Two-electron density-matrix bounds for triplet AsCl at 2.6 Å, (12e, 8o)

The bond is stretched from 2.16 to 2.6 Å. H is the Coulomb Hamiltonian of 12 electrons in the 8 natural orbitals of a ³A₂ CASSCF/cc-pVDZ solution, with 19 inner orbitals (10 a₁, 1 a₂, 4 b₁, 4 b₂) kept full. This finite model is defined by its integrals in double precision, and its lower bounds say nothing about the continuum.

Orbitals (C2v labels; main atomic weights):
1 (a₁): Cl 3sσ
2 (a₁): As 4sσ
3 (b₁), 4 (b₂): Cl 3pπ
5 (a₁): σ; Cl 3p 67%, As 4p 31%
6 (b₁), 7 (b₂): As 4pπ
8 (a₁): σ*; As 4p 65%, Cl 3p 29%

The determinant Φ with occupations |22222110⟩ and unpaired spins up lies at −2693.6563 hartree. E is H's lowest triplet eigenvalue, in millihartree (mEh) from there, and −E will be called the correlation energy. How closely does each positivity condition bound E, and what does it forbid?

Energy bounds are rounded outwards (lower ones down, upper ones up). The gaps and percentages that follow come from the printed numbers, and are rounded down where marked ≥.

⟨H⟩ is linear in the one- and two-electron density matrices (the moments), so its minimum under conditions that every state obeys is a lower bound, here certified in interval arithmetic. The minimizing moments are called the optimum. With annihilators a, occupations n = a†a and their total N, ⟨B†B⟩ ≥ 0 for any linear combination B of monomials aa (D), a†a† (Q) or a†a (G). For aaa (T1) or a†aa (T2), the three-electron terms cancel in ⟨B†B + BB†⟩ ≥ 0. With S_z = S = 1, the sum rules are ⟨X(N↑ − 7)⟩ = ⟨X(N↓ − 5)⟩ = ⟨XS₊⟩ = 0 for X = 1 or a†a. They fix 21 ↑↑, 35 ↑↓ and 10 ↓↓ electron pairs, and 0, 3 and 3 hole pairs. The 876 distinct moments fill blocks of these sizes.
operators | A₁ | A₂ | B₁ | B₂
D, Q, ΔS_z = 0 | 24 | 8 | 16 | 16
D, Q, ΔS_z = ±1 | 8 | 4 | 8 | 8
G, ΔS_z = 0 | 48 | 16 | 32 | 32
G, ΔS_z = ±1 | 24 | 8 | 16 | 16
T1, ΔS_z = ±1/2 | 64 | 48 | 56 | 56
T1, ΔS_z = ±3/2 | 12 | 16 | 14 | 14
T2, ΔS_z = ±1/2 | 224 | 144 | 184 | 184
T2, ΔS_z = ±3/2 | 64 | 48 | 56 | 56

H couples Φ by V = 113 mEh to a function with occupations |22220112⟩ that lies Δ = 548 above it, so those two alone reach about Δ/2 − √(V² + Δ²/4) = −22. Full CI (96 ³A₂ functions) gives a state Ψ with the leading weights |22222110⟩ 0.940, |22220112⟩ 0.034, |22221111⟩ 0.013, |22121211⟩ 0.0038, |22211121⟩ 0.0038, |20222112⟩ 0.0020 and occupations 2.000, 1.995, 1.995, 1.995, 1.908, 1.005, 1.005, 0.098. Ψ proves E ≤ −32.8713 and is numerically exact, so a lower bound's gap to that is its own slack. Among cheaper upper bounds, CISD (47 functions) gives −31.35 and CISDT (84 functions) gives −32.8618, with excitations counted by orbital occupations.

In the ladder, Pauli caps each spin orbital at one electron. An eigenvalue is the least value of a condition's mean square over B with coefficients of norm 1, and the last column has those below −10⁻⁵ of the next two conditions, at each optimum.
conditions | E ≥ | gap | gap over −E | seconds | eigenvalues
D | −11364 | 11331.1287 | 34471% | 0.4 | Q −4.9, G −30
D+Pauli | −7233 | 7200.1287 | 21904% | 0.4 | Q −1.0, G −9.0
DQ | −78.0 | 45.1287 | 137% | 0.5 | G −0.47, T1 −0.22
DG | −52.10 | 19.2287 | 58% | 0.7 | Q −0.10, T1 −0.082
DQG | −33.283 | 0.4117 | 1.3% | 0.8 | T1 −0.0011, T2 −0.0033
DQG+T1 | −33.133 | 0.2617 | 0.80% | 1.7 | T2 −0.0016
DQG+T2 | −32.8722 | 0.0009 | 0.0027% | 11 | –
DQG+T1+T2 | −32.8722 | 0.0009 | 0.0027% | 12 | –

D alone lets orbital 2 [As 4sσ] hold 5.80 electrons, and Pauli closes 36% of the D gap.

The D+Pauli optimum violates Q, for example on orbitals 1 [Cl 3sσ] and 5 [σ]. For B = a†₁↑a†₅↑, B†B = (1−n₁↑)(1−n₅↑) = 1 − n₁↑ − n₅↑ + n₁↑n₅↑ has the rounded mean 0.000 in Ψ, but −0.867 in that optimum. In all, Q closes 99.4% of the D+Pauli gap. Imposing this inequality alone gives E ≥ −7215, or 0.3% of the gain from Q. All of Q on these 2 orbitals gives E ≥ −7061, or 2.4% of that gain.

The DQ optimum violates G, for example on orbitals 3 [Cl 3pπ], 5 [σ], 6 [As 4pπ] and 8 [σ*]. Take B₁ = a†₈↑a₅↑, B₂ = a†₆↓a₃↓ and B₃ = a†₅↓a₈↓.
rounded mean of | Ψ | DQ
B₁†B₁ = n₅↑(1−n₈↑) = n₅↑ − n₅↑n₈↑ | 0.946 | 0.889
B₂†B₂ = n₃↓(1−n₆↓) = n₃↓ − n₃↓n₆↓ | 0.992 | 0.801
B₃†B₃ = (1−n₅↓)n₈↓ = n₈↓ − n₅↓n₈↓ | 0.041 | 0.088
B₁†B₂ = a†₅↑a₈↑a†₆↓a₃↓ = −a†₅↑a†₆↓a₈↑a₃↓ | 0.008 | 0.027
B₁†B₃ = a†₅↑a₈↑a†₅↓a₈↓ = a†₅↑a†₅↓a₈↓a₈↑ | −0.179 | −0.276
B₂†B₃ = a†₃↓a₆↓a†₅↓a₈↓ = a†₃↓a†₅↓a₈↓a₆↓ | −0.034 | −0.258
For B = B₁ + B₂ + 3B₃, the last column gives ⟨B†B⟩ = 0.889 + 0.801 + 9×0.088 + 2×0.027 − 6×0.276 − 6×0.258 = −0.668, against 1.045 in Ψ. In all, G closes 99.1% of the DQ gap. Imposing this 3×3 block alone gives E ≥ −73.4, or 10% of the gain from G. All of G on these 4 orbitals gives E ≥ −58.6, or 43% of that gain.

The DG optimum violates Q, for example on orbitals 5 [σ] and 8 [σ*]. For B = a†₅↑a†₈↑, B†B = (1−n₅↑)(1−n₈↑) = 1 − n₅↑ − n₈↑ + n₅↑n₈↑ has the rounded mean 0.000 in Ψ, but −0.025 in that optimum. In all, Q closes 98% of the DG gap. Imposing this inequality alone gives E ≥ −50.33, or 9.4% of the gain from Q. All of Q on these 2 orbitals gives E ≥ −49.74, or 13% of that gain.

The DQG optimum violates T1, for example on orbitals 2 [As 4sσ], 5 [σ] and 8 [σ*]. Take B₁ = a₅↓a₂↓a₂↑ and B₂ = a₈↓a₈↑a₅↓ (braces are anticommutators).
rounded mean of | Ψ | DQG
{B₁†, B₁} = n₂↑n₂↓n₅↓ + (1−n₂↑)(1−n₂↓)(1−n₅↓) = 1 − n₂↑ − n₂↓ − n₅↓ + n₂↑n₂↓ + n₂↑n₅↓ + n₂↓n₅↓ | 0.94944 | 0.94975
{B₂†, B₂} = n₅↓n₈↑n₈↓ + (1−n₅↓)(1−n₈↑)(1−n₈↓) | 0.00264 | 0.00225
{B₁†, B₂} = [n₅↓ + (1−n₅↓)]a†₂↑a†₂↓a₈↓a₈↑ = a†₂↑a†₂↓a₈↓a₈↑ | −0.04365 | −0.04806
In the last column the cross term's size exceeds the Cauchy–Schwarz limit √(0.94975×0.00225) = 0.04623. For B = B₁ + 17B₂, ⟨B†B + BB†⟩ = 0.94975 + 289×0.00225 − 34×0.04806 = −0.03404, against 0.22830 in Ψ. In all, T1 closes 36% of the DQG gap. Imposing this 2×2 block alone gives E ≥ −33.281, or 1.3% of the gain from T1. All of T1 on these 3 orbitals gives E ≥ −33.277, or 4.0% of that gain.

The DQG optimum violates T2, for example on orbitals 2 [As 4sσ], 3 [Cl 3pπ], 5 [σ], 6 [As 4pπ] and 8 [σ*]. Take B₁ = a†₂↑a₈↓a₆↓, B₂ = a†₅↑a₃↓a₂↓ and B₃ = a†₈↑a₆↓a₂↓, with {B₁†, B₂} = 0.
rounded mean of | Ψ | DQG
{B₁†, B₁} = (1−n₂↑)n₆↓n₈↓ + n₂↑(1−n₆↓)(1−n₈↓) = n₂↑ − n₂↑n₆↓ − n₂↑n₈↓ + n₆↓n₈↓ | 0.9499 | 0.9510
{B₂†, B₂} = n₂↓n₃↓(1−n₅↑) + (1−n₂↓)(1−n₃↓)n₅↑ | 0.0410 | 0.0420
{B₃†, B₃} = n₂↓n₆↓(1−n₈↑) + (1−n₂↓)(1−n₆↓)n₈↑ | 0.0038 | 0.0029
{B₁†, B₃} = [n₆↓ + (1−n₆↓)]a†₈↑a†₈↓a₂↓a₂↑ = a†₈↑a†₈↓a₂↓a₂↑ | −0.0437 | −0.0481
{B₂†, B₃} = [n₂↓ + (1−n₂↓)]a†₃↓a†₈↑a₆↓a₅↑ = a†₃↓a†₈↑a₆↓a₅↑ | −0.0080 | −0.0082
For B = B₁ + 3B₂ + 14B₃, the last column gives ⟨B†B + BB†⟩ = 0.9510 + 9×0.0420 + 196×0.0029 − 28×0.0481 − 84×0.0082 = −0.1382, against 0.1681 in Ψ. In all, T2 closes 99.8% of the DQG gap. Imposing this 3×3 block alone gives E ≥ −33.273, or 2.4% of the gain from T2. All of T2 on these 5 orbitals gives E ≥ −33.188, or 23% of that gain.

The DQG+T1 optimum violates T2, for example on orbitals 2 [As 4sσ], 3 [Cl 3pπ], 5 [σ], 6 [As 4pπ] and 8 [σ*]. Take B₁ = a†₂↑a₆↓a₅↓, B₂ = a†₂↑a₈↓a₃↓ and B₃ = a†₂↑a₃↓a₂↓.
rounded mean of | Ψ | DQG+T1
{B₁†, B₁} = (1−n₂↑)n₅↓n₆↓ + n₂↑(1−n₅↓)(1−n₆↓) = n₂↑ − n₂↑n₅↓ − n₂↑n₆↓ + n₅↓n₆↓ | 0.04236 | 0.04307
{B₂†, B₂} = (1−n₂↑)n₃↓n₈↓ + n₂↑(1−n₃↓)(1−n₈↓) | 0.00468 | 0.00473
{B₃†, B₃} = (1−n₂↑)n₂↓n₃↓ + n₂↑(1−n₂↓)(1−n₃↓) | 0.00015 | 0.00016
{B₁†, B₂} = [(1−n₂↑) + n₂↑]a†₅↓a†₆↓a₈↓a₃↓ = a†₅↓a†₆↓a₈↓a₃↓ | −0.00920 | −0.00942
{B₁†, B₃} = [(1−n₂↑) + n₂↑]a†₅↓a†₆↓a₃↓a₂↓ = a†₅↓a†₆↓a₃↓a₂↓ | 0.00047 | 0.00211
{B₂†, B₃} = −[(1−n₂↑)n₃↓ − n₂↑(1−n₃↓)]a†₈↓a₂↓ = (n₂↑ − n₃↓)a†₈↓a₂↓ | 0.00046 | 0.00049
For B = B₁ + 2B₂ − 6B₃, the last column gives ⟨B†B + BB†⟩ = 0.04307 + 4×0.00473 + 36×0.00016 − 4×0.00942 − 12×0.00211 − 24×0.00049 = −0.00701, against 0.01300 in Ψ. In all, T2 closes 99.7% of the DQG+T1 gap. Imposing this 3×3 block alone gives E ≥ −33.130, or 1.2% of the gain from T2. All of T2 on these 5 orbitals gives E ≥ −33.082, or 20% of that gain.

The optima's moments, here and above, are uncertified. In this selection, n with no arrow counts both spins, and S is an orbital's spin.
rounded mean of | Ψ | DQG+T1+T2 | DQG+T1 | DQG | DQ
n₁ | 2.000 | 2.000 | 2.000 | 2.000 | 2.000
n₂ | 1.995 | 1.995 | 1.995 | 1.994 | 1.969
n₃, n₄ | 1.995 | 1.995 | 1.994 | 1.993 | 1.806
n₅ | 1.908 | 1.908 | 1.908 | 1.908 | 1.815
n₆, n₇ | 1.005 | 1.005 | 1.006 | 1.006 | 1.196
n₈ | 0.098 | 0.098 | 0.099 | 0.099 | 0.212
a†₈↑a†₈↓a₅↓a₅↑ | −0.179 | −0.179 | −0.179 | −0.178 | −0.276
a†₈↑a†₈↓a₂↓a₂↑ | −0.044 | −0.044 | −0.046 | −0.048 | −0.074
a†₈↑a†₈↓a₁↓a₁↑ | −0.013 | −0.013 | −0.014 | −0.014 | −0.009
S₆·S₇ | 0.248 | 0.248 | 0.247 | 0.247 | 0.157
S₅·S₆ | −0.004 | −0.004 | −0.004 | −0.004 | −0.001

So −32.8722 ≤ E ≤ −32.8713. CISD provably holds at least 31.35/33.283 ≥ 94.1% of the correlation energy by DQG, and 31.35/32.8722 ≥ 95.3% by DQG+T1+T2.